Is there a complete gap above band 2 of a base-centred orthorhombic lattice with space group Cmcm?

An atom in the infinite continuum has H = −∇² + V with

V = 3 cos x cos y + 3 sin 2y sin z.

The coordinates are the phases bᵢ·r of the conventional cell's reciprocal basis, so ∇² = ∂x² + 0.75∂y² + 1.25∂z², with energies in units of ħ²b₁²/2m. Reciprocal vectors G = (h, j, l) have integer entries with h + j even, and |G|² = h² + 0.75j² + 1.25l². Bound Δ = min E₃(k) − max E₂(k), over the whole Brillouin zone of the primitive cell.

Bounds are rounded outwards (lower ones down, upper ones up), and squared distances are rounded up. Percentages and bounds on Δ come from the printed numbers, unless marked “before rounding” or “by slope”.

Term by term V ≥ −(3×1 + 3×1) = −6, and subdividing the cell proves V ≥ v = −5.29. Treated as separate oscillators (uncertified), the wells give Δ ≈ 2.2.

well at (in units of π) | per primitive cell | V | curvatures κ | quanta √(2κ) | lowest level
(0, 0.80, 1/2) | 2 | −5.28 | 2.42, 3.58, 10.4 | 2.20, 2.68, 4.56 | −0.56

Symmetry and time reversal leave 1/8 of the zone, a polyhedron with corners Γ = (0, 0, 0), (0, 0, 1/2), (0, 1, 0), (7/8, 0, 0), (1/8, 1, 0), (0, 1, 1/2), (7/8, 0, 1/2) and (1/8, 1, 1/2), where |k|² ≤ 69/64. Plane waves up to a cutoff give upper bounds. On the rest H(k) ≥ d(G) = (|G| − |k|max)² − 5.29. If every d exceeds 0.7, subtracting Σ V|G⟩⟨G|V/(d − 0.7) over them (Schur) gives a lower matrix, whose levels below 0.7 are lower bounds at every k. Where a coarse search puts the edges, the two matrices give:

G² up to | waves | least d | E₂ at Γ | E₃ at Γ
5.25 | 29 | (√6.75 − 1.04)² − 5.29 ≈ −2.9 | ≤ −0.605, no lower bound | ≤ 0.249, no lower bound
9.75 | 73 | (√11 − 1.04)² − 5.29 ≈ −0.1 | ≤ −0.843, no lower bound | ≤ 0.089, no lower bound
16 | 139 | (√17 − 1.04)² − 5.29 ≈ 4.2 | [−0.903, −0.887] | [0.045, 0.057]
24.75 | 269 | (√25.75 − 1.04)² − 5.29 ≈ 11.0 | [−0.89157, −0.89113] | [0.05348, 0.05365]

With 269 waves, the symmetry points and corners (not all listed) show that Δ ≤ 0.054 + 0.892 = 0.946:

k | levels for V = 0 | lower bands, roughly | E₂ | E₃
Γ | 0, 5/4 (×2) | −1.56 | [−0.892, −0.891] | [0.053, 0.054]
(0, 0, 1/2) | 5/16 (×2), 33/16 (×8) | −1.31 | [−1.314, −1.313] | [0.625, 0.626]
(1/2, 1/2, 0) | 7/16 (×2), 27/16 (×4) | −1.50 | [−0.917, −0.916] | [0.121, 0.122]
(0, 1, 0) | 3/4 (×2), 1 (×2) | −1.46 | [−0.952, −0.949] | [0.181, 0.183]
(1/2, 1/2, 1/2) | 3/4 (×4) | −1.28 | [−1.277, −1.276] | [0.302, 0.303]

In between, use that H(k) − |k|² is affine in k. Cut the domain into six cells and freeze the two lowest states of each centre. Their top Ritz value is at least E₂ and convex in k, so the corners prove E₂ ≤ −0.288:

corners | top Ritz value there
Γ, (0, 0, 1/2), (0, 1, 1/2), (1/8, 1, 1/2) | −0.477, −1.073, −0.982, −0.973
Γ, (0, 0, 1/2), (7/8, 0, 1/2), (1/8, 1, 1/2) | −0.535, −1.174, −0.808, −0.754
Γ, (0, 1, 0), (0, 1, 1/2), (1/8, 1, 1/2) | −0.305, −0.726, −1.069, −1.060
Γ, (0, 1, 0), (1/8, 1, 0), (1/8, 1, 1/2) | −0.330, −0.838, −0.835, −0.899
Γ, (7/8, 0, 0), (1/8, 1, 0), (1/8, 1, 1/2) | −0.534, −0.288, −0.638, −0.726
Γ, (7/8, 0, 0), (7/8, 0, 1/2), (1/8, 1, 1/2) | −0.473, −0.529, −0.959, −0.553

For E₃, cut the domain afresh, and in each cell add to the lower matrix a large multiple of the projector on the centre's two lowest states. That has rank two, so the least eigenvalue μ is still at most E₃. For any point c, μ − |k − c|² is concave in k, so its least value at the corners bounds the whole cell. With rounded entries this gives E₃ ≥ −0.420:

corners | μ there | c | squared distance to c | least difference
Γ, (0, 0, 1/2), (0, 1, 1/2), (1/8, 1, 1/2) | −0.187, 0.618, 0.304, 0.271 | (0.04, 0.29, 0.14) | 0.090, 0.227, 0.542, 0.548 | −0.277
Γ, (0, 0, 1/2), (7/8, 0, 1/2), (1/8, 1, 1/2) | −0.195, 0.551, 0.049, 0.207 | (0.3, 0.19, 0.25) | 0.196, 0.196, 0.436, 0.601 | −0.394
Γ, (0, 1, 0), (0, 1, 1/2), (1/8, 1, 1/2) | −0.090, 0.030, 0.328, 0.283 | (0.01, 0.42, 0.06) | 0.137, 0.257, 0.495, 0.508 | −0.227
Γ, (0, 1, 0), (1/8, 1, 0), (1/8, 1, 1/2) | 0.006, 0.137, 0.133, 0.171 | (0.05, 0.42, 0.21) | 0.190, 0.310, 0.314, 0.364 | −0.193
Γ, (7/8, 0, 0), (1/8, 1, 0), (1/8, 1, 1/2) | −0.002, −0.133, 0.105, 0.139 | (0.51, 0.38, 0.19) | 0.414, 0.287, 0.482, 0.557 | −0.420
Γ, (7/8, 0, 0), (7/8, 0, 1/2), (1/8, 1, 1/2) | −0.115, −0.045, 0.182, 0.127 | (0.4, 0.35, 0.17) | 0.288, 0.354, 0.454, 0.529 | −0.403

Conversely, E₂ ≥ −0.89157 at Γ and E₃ ≤ 0.05365 there too, so Δ ≤ 0.94522. The slack is the distance to that, as a share of its size. Now bisect the worst cell repeatedly, each half keeping its parent's bound if that is better. Here the corner values and distances aren't rounded. For comparison, the last column uses only that √(E + 5.29) has slope at most 1 in k, with at least as many cells.

cells | max E₂ ≤ | min E₃ ≥ | Δ ≥ | slack | time | Δ ≥, by slope
6 + 6 | −0.288 | −0.418 | −0.130 | 114% | 0.2 s | −5.693
8 + 8 | −0.330 | −0.390 | −0.060 | 106% | 0.3 s | −4.941
40 + 40 | −0.692 | −0.085 | 0.607 | 36% | 2.1 s | −2.336
200 + 200 | −0.866 | 0.052 | 0.918 | 2.9% | 13 s | −0.894
800 + 200 | −0.8905 | 0.0526 | 0.9431 | 0.22% | 22 s | −0.091

So 0.9431 ≤ Δ ≤ 0.94522, and the gap is complete. Before rounding, the cutoff's uncertainty in the two levels behind the upper bound makes up 29% of this interval. The cells that could still hold the edges are too spread out to locate them. The oscillator estimate is about 2.3 times the gap.

The same proof at other depths gives:

V scaled by | max E₂ | min E₃ | Δ
0.25 | [1.085, 1.114] | [0.721, 0.729] | [−0.393, −0.356]
0.5 | [0.561, 0.581] | [0.633, 0.642] | [0.052, 0.081]
0.75 | [−0.122, −0.104] | [0.449, 0.452] | [0.553, 0.574]
1 | [−0.89157, −0.8905] | [0.0526, 0.05365] | [0.9431, 0.94522]

The gap opens between 0.25 and 0.5 times this depth.